From DG towards DQG, one inequality at a time: Ge₂⁻, (5e, 5o)

The bond length is set to 2.29 Å. H is the Coulomb Hamiltonian of 5 electrons in the 5 natural orbitals of a ²Ag CASSCF/def2-TZVP solution, with 30 inner orbitals (8 ag, 1 b₁g, 3 b₂g, 3 b₃g, 1 au, 8 b₁u, 3 b₂u, 3 b₃u) kept full. This finite model is defined by its integrals in double precision, and its lower bounds say nothing about the continuum.

Orbitals (D2h labels; main atomic weights):
1 (b₂u), 2 (b₃u): π; Ge 4p 99%
3 (ag): σ; Ge 4p 91%
4 (b₂g), 5 (b₃g): π*; Ge 4p 99%

The determinant Φ with occupations |22100⟩ and unpaired spins up lies at −4150.6880 hartree. E is H's lowest doublet eigenvalue, in millihartree (mEh) from there, and −E will be called the correlation energy. Starting from the DG lower bound, how much does each short violated inequality of type Q buy?

Energy bounds are rounded outwards (lower ones down, upper ones up). The gaps and percentages that follow come from the printed numbers.

⟨H⟩ is linear in the one- and two-electron density matrices (the moments), so its minimum under conditions that every state obeys is a lower bound, here certified in interval arithmetic. The minimizing moments are called the optimum. With annihilators a, occupations n = a†a and their total N, ⟨B†B⟩ ≥ 0 for any linear combination B of monomials aa (D), a†a† (Q) or a†a (G). With S_z = S = 1/2, the sum rules are ⟨X(N↑ − 3)⟩ = ⟨X(N↓ − 2)⟩ = ⟨XS₊⟩ = 0 for X = 1 or a†a.

Full CI (11 ²Ag functions) gives a state Ψ with the leading weights |22100⟩ 0.871, |20120⟩ 0.042, |02102⟩ 0.042, |11111⟩ 0.036, |00122⟩ 0.0073, |02120⟩ 0.00076 and occupations 1.864, 1.864, 1.000, 0.136, 0.136. Ψ proves E ≤ −53.116 and is numerically exact, so a lower bound's gap to that is its own slack. DG gives E ≥ −57.624, a gap of 8.5% of the correlation energy, and DQG gives E ≥ −56.765 (6.9%, in 0.05 s). Each step below finds a few monomials that expose a violation in the last optimum, imposes the condition on all their combinations (a small block of its matrix), and minimizes again. Progress is given as a share of the way from DG to DQG. Moments are uncertified, and those of the DG optimum include the occupations 1.774, 1.774, 1.167, 0.143, 0.143.

Step 1. The optimum violates Q on orbitals 1, 2 [π] and 4 [π*]. Take B₁ = a†₄↑a†₄↓, B₂ = a†₁↑a†₁↓ and B₃ = a†₂↑a†₂↓.
rounded mean of | Ψ | DG
B₁†B₁ = (1−n₄↑)(1−n₄↓) = 1 − n₄↑ − n₄↓ + n₄↑n₄↓ | 0.914 | 0.918
B₂†B₂ = (1−n₁↑)(1−n₁↓) = 1 − n₁↑ − n₁↓ + n₁↑n₁↓ | 0.050 | 0.048
B₃†B₃ = (1−n₂↑)(1−n₂↓) = 1 − n₂↑ − n₂↓ + n₂↑n₂↓ | 0.050 | 0.048
B₁†B₂ = a₄↓a₄↑a†₁↑a†₁↓ = a†₁↑a†₁↓a₄↓a₄↑ | −0.028 | −0.043
B₁†B₃ = a₄↓a₄↑a†₂↑a†₂↓ = a†₂↑a†₂↓a₄↓a₄↑ | −0.208 | −0.213
B₂†B₃ = a₁↓a₁↑a†₂↑a†₂↓ = a†₂↑a†₂↓a₁↓a₁↑ | 0.011 | −0.017
For B = B₁ + 2B₂ + 4B₃, the last column gives ⟨B†B⟩ = 0.918 + 4×0.048 + 16×0.048 − 4×0.043 − 8×0.213 − 16×0.017 = −0.270, against 0.314 in Ψ. Then E ≥ −57.481, up by 0.143, and 17% of the way.

Step 2. The optimum violates Q on orbitals 1, 2 [π] and 5 [π*]. Take B₁ = a†₅↑a†₅↓, B₂ = a†₂↑a†₂↓ and B₃ = a†₁↑a†₁↓.
rounded mean of | Ψ | after step 1
B₁†B₁ = (1−n₅↑)(1−n₅↓) = 1 − n₅↑ − n₅↓ + n₅↑n₅↓ | 0.914 | 0.918
B₂†B₂ = (1−n₂↑)(1−n₂↓) = 1 − n₂↑ − n₂↓ + n₂↑n₂↓ | 0.050 | 0.055
B₃†B₃ = (1−n₁↑)(1−n₁↓) = 1 − n₁↑ − n₁↓ + n₁↑n₁↓ | 0.050 | 0.048
B₁†B₂ = a₅↓a₅↑a†₂↑a†₂↓ = a†₂↑a†₂↓a₅↓a₅↑ | −0.028 | −0.042
B₁†B₃ = a₅↓a₅↑a†₁↑a†₁↓ = a†₁↑a†₁↓a₅↓a₅↑ | −0.208 | −0.211
B₂†B₃ = a₂↓a₂↑a†₁↑a†₁↓ = a†₁↑a†₁↓a₂↓a₂↑ | 0.011 | −0.011
For B = B₁ + B₂ + 4B₃, the last column gives ⟨B†B⟩ = 0.918 + 0.055 + 16×0.048 − 2×0.042 − 8×0.211 − 8×0.011 = −0.119, against 0.132 in Ψ. Then E ≥ −57.446, up by 0.035, and 21% of the way.

Step 3. The optimum violates Q on orbitals 1, 2 [π] and 4, 5 [π*]. Take B₁ = a†₂↑a†₄↑ and B₂ = a†₁↑a†₅↑.
rounded mean of | Ψ | after step 2
B₁†B₁ = (1−n₂↑)(1−n₄↑) = 1 − n₂↑ − n₄↑ + n₂↑n₄↑ | 0.0054 | 0.0019
B₂†B₂ = (1−n₁↑)(1−n₅↑) = 1 − n₁↑ − n₅↑ + n₁↑n₅↑ | 0.0054 | 0.0019
B₁†B₂ = a₄↑a₂↑a†₁↑a†₅↑ = a†₁↑a†₅↑a₄↑a₂↑ | −0.0037 | −0.0033
In the last column the cross term's size exceeds the Cauchy–Schwarz limit √(0.0019×0.0019) = 0.0019. For B = B₁ + B₂, ⟨B†B⟩ = 0.0019 + 0.0019 − 2×0.0033 = −0.0028, against 0.0034 in Ψ. Then E ≥ −57.417, up by 0.029, and 24% of the way.

Step 4. The optimum violates Q on orbitals 3 [σ] and 4 [π*]. For B = a†₃↑a†₄↑, B†B = (1−n₃↑)(1−n₄↑) = 1 − n₃↑ − n₄↑ + n₃↑n₄↑ has the rounded mean 0.0000 in Ψ, but −0.0007 in that optimum. Then E ≥ −57.416, up by 0.001, and 24% of the way.

Step 5. The optimum violates Q on orbitals 3 [σ] and 5 [π*]. For B = a†₃↑a†₅↑, B†B = (1−n₃↑)(1−n₅↑) = 1 − n₃↑ − n₅↑ + n₃↑n₅↑ has the rounded mean 0.0000 in Ψ, but −0.0012 in that optimum. Then E ≥ −57.411, up by 0.005, and 25% of the way.

Step 6. The optimum violates Q on orbitals 1 [π], 3 [σ] and 5 [π*]. Take B₁ = a†₅↑a†₅↓, B₂ = a†₁↑a†₁↓ and B₃ = a†₃↑a†₃↓.
rounded mean of | Ψ | after step 5
B₁†B₁ = (1−n₅↑)(1−n₅↓) = 1 − n₅↑ − n₅↓ + n₅↑n₅↓ | 0.9137 | 0.9145
B₂†B₂ = (1−n₁↑)(1−n₁↓) = 1 − n₁↑ − n₁↓ + n₁↑n₁↓ | 0.0499 | 0.0540
B₃†B₃ = (1−n₃↑)(1−n₃↓) = 1 − n₃↑ − n₃↓ + n₃↑n₃↓ | 0.0000 | 0.0025
B₁†B₂ = a₅↓a₅↑a†₁↑a†₁↓ = a†₁↑a†₁↓a₅↓a₅↑ | −0.2084 | −0.2083
B₁†B₃ = a₅↓a₅↑a†₃↑a†₃↓ = a†₃↑a†₃↓a₅↓a₅↑ | 0.0000 | −0.0217
B₂†B₃ = a₁↓a₁↑a†₃↑a†₃↓ = a†₃↑a†₃↓a₁↓a₁↑ | 0.0000 | 0.0000
For B = B₁ + 4B₂ + 6B₃, the last column gives ⟨B†B⟩ = 0.9145 + 16×0.0540 + 36×0.0025 − 8×0.2083 − 12×0.0217 + 48×0.0000 = −0.0583, against 0.0449 in Ψ. Then E ≥ −57.384, up by 0.027, and 28% of the way.

Step 7. The optimum violates Q on orbitals 2 [π], 3 [σ] and 4 [π*]. Take B₁ = a†₄↑a†₄↓, B₂ = a†₂↑a†₂↓ and B₃ = a†₃↑a†₃↓.
rounded mean of | Ψ | after step 6
B₁†B₁ = (1−n₄↑)(1−n₄↓) = 1 − n₄↑ − n₄↓ + n₄↑n₄↓ | 0.9137 | 0.9144
B₂†B₂ = (1−n₂↑)(1−n₂↓) = 1 − n₂↑ − n₂↓ + n₂↑n₂↓ | 0.0499 | 0.0555
B₃†B₃ = (1−n₃↑)(1−n₃↓) = 1 − n₃↑ − n₃↓ + n₃↑n₃↓ | 0.0000 | 0.0026
B₁†B₂ = a₄↓a₄↑a†₂↑a†₂↓ = a†₂↑a†₂↓a₄↓a₄↑ | −0.2084 | −0.2086
B₁†B₃ = a₄↓a₄↑a†₃↑a†₃↓ = a†₃↑a†₃↓a₄↓a₄↑ | 0.0000 | −0.0217
B₂†B₃ = a₂↓a₂↑a†₃↑a†₃↓ = a†₃↑a†₃↓a₂↓a₂↑ | 0.0000 | −0.0006
For B = B₁ + 4B₂ + 6B₃, the last column gives ⟨B†B⟩ = 0.9144 + 16×0.0555 + 36×0.0026 − 8×0.2086 − 12×0.0217 − 48×0.0006 = −0.0620, against 0.0449 in Ψ. Then E ≥ −57.365, up by 0.019, and 30% of the way.

At step 7, withdrawing the block of step 1, 2, 3, 4, 5, 6 or 7 would cost 0.008, 0.008, 0.031, 0.006, 0.006, 0.019 or 0.019 mEh. After step 7 the search finds nothing more to add. After step 7, the whole matrix still has an eigenvalue of −0.023 in Q.